Saturation field of competing exchange on the pendant-spin square-kagome lattice, J = (1, 1, −3, 1)

Spins 1/2 sit on the infinite square-kagome lattice with one extra site hanging from every site. Its 2D cell has twelve sites (A1, A2, B1 to B4, C1, C2, D1 to D4), and B3(0,−1) is B3 shifted by (0,−1) cells. Each cell's 18 bonds form four symmetry classes:
class 1, J₁ = 1: A1–B1, A1–B2, A1–B3(0,−1), A1–B4(0,−1), A2–B1(−1,0), A2–B2, A2–B3(−1,0), A2–B4 (making a connected net)
class 2, J₂ = 1: B1–B2, B1–B3, B2–B4, B3–B4 (making squares)
class 3, J₃ = −3: A1–C2, A2–C1 (to the pendant sites, making dimers)
class 4, J₄ = 1: B1–D1, B2–D3, B3–D4, B4–D2 (to the pendant sites, making dimers)
H = Σ J Sᵢ·Sⱼ − h Σ Sᶻᵢ counts each bond once, with ħ = 1. Bound h*, the least h at which the fully polarized state is a ground state.

Bounds are rounded outwards (lower ones down, upper ones up). Gaps come from the printed bounds.

Let p₁, p₂, p₃, p₄ average the singlet projector Π = 1/4 − S·S by class, and n average ν = 1/2 − Sᶻ. A cell's energy exceeds the polarized state's by −8p₁ − 4p₂ + 6p₃ − 4p₄ + 12hn. Since 0 ≤ Πᵢⱼ ≤ νᵢ + νⱼ, and the antiferromagnetic couplings sum to 4 at A1, 5 at B1, 0 at C1 and 1 at D1, h* ≤ 5.

Give a magnon, or one flipped spin, the amplitudes u = 0, 0, 6, −6, −6, 6, 0, 0, −1, −1, 1, 1 on A1, A2, B1, B2, B3, B4, C1, C2, D1, D2, D3, D4 in every cell. A bond's Π is then (Δu)²/2, and by class Σ(Δu)² is 8 × 6² = 288, 4 × 12² = 576, 0 and 4 × 7² = 196. So h* ≥ (288 + 576 + 196)/(2 × 148) = 265/74 > 3.581.

A search for compact bound states of two, three or four magnons found none that beats one magnon.

Spread the coefficients of −8p₁ − 4p₂ + 6p₃ − 4p₄ + 12hn over a cluster to make an operator W, perhaps with added terms whose weights cancel over equivalent places. If W ≥ 0, then summing its symmetry copies shows that no state lies below the polarized one, so h* ≤ h. Here is one of 6 clusters tried with tuned weights, the best trade-off of bound and simplicity in its size range:
I, a triangle with three of its nine neighbours: A1, B1, B2, C2, D1, D3
The table has the best h at which a search by Newton's method certified each, to 0.001, with the number of free weights in brackets.
cluster | sites | equal weights | tuned weights | added pair terms | added three-site terms | gap relative to 3.581 | seconds
I | 6 | 3.582 | none free | none free | none free | 0.028% | 0.2

At h = 3.59, number the sites of I from 1 to 6 and share out these weights evenly:
Π, class 1, total −8: −8 over 1–2, 1–3
Π, class 2, total −4: −4 over 2–3
Π, class 3, total 6: 6 over 1–4
Π, class 4, total −4: −4 over 2–5, 3–6
ν, A sites, total 7.18: 7.18 over 1
ν, B sites, total 14.36: 14.36 over 2, 3
ν, C sites, total 7.18: 7.18 over 4
ν, D sites, total 14.36: 14.36 over 5, 6
With 1 to 6 flipped spins, W's lowest levels are 0.018, 5.6, 13, 20, 29, 43. Interval Cholesky factorization proves W ≥ 0.017 outside the polarized state, where it vanishes, so h* ≤ 3.59. The table's 3.582 comes from a separate certificate at that h, with equal weights.

The best upper bound is the table's entry for I with equal weights, whose certificate isn't printed. So 3.581 ≤ h* ≤ 3.582. The two sides are only 0.001 apart.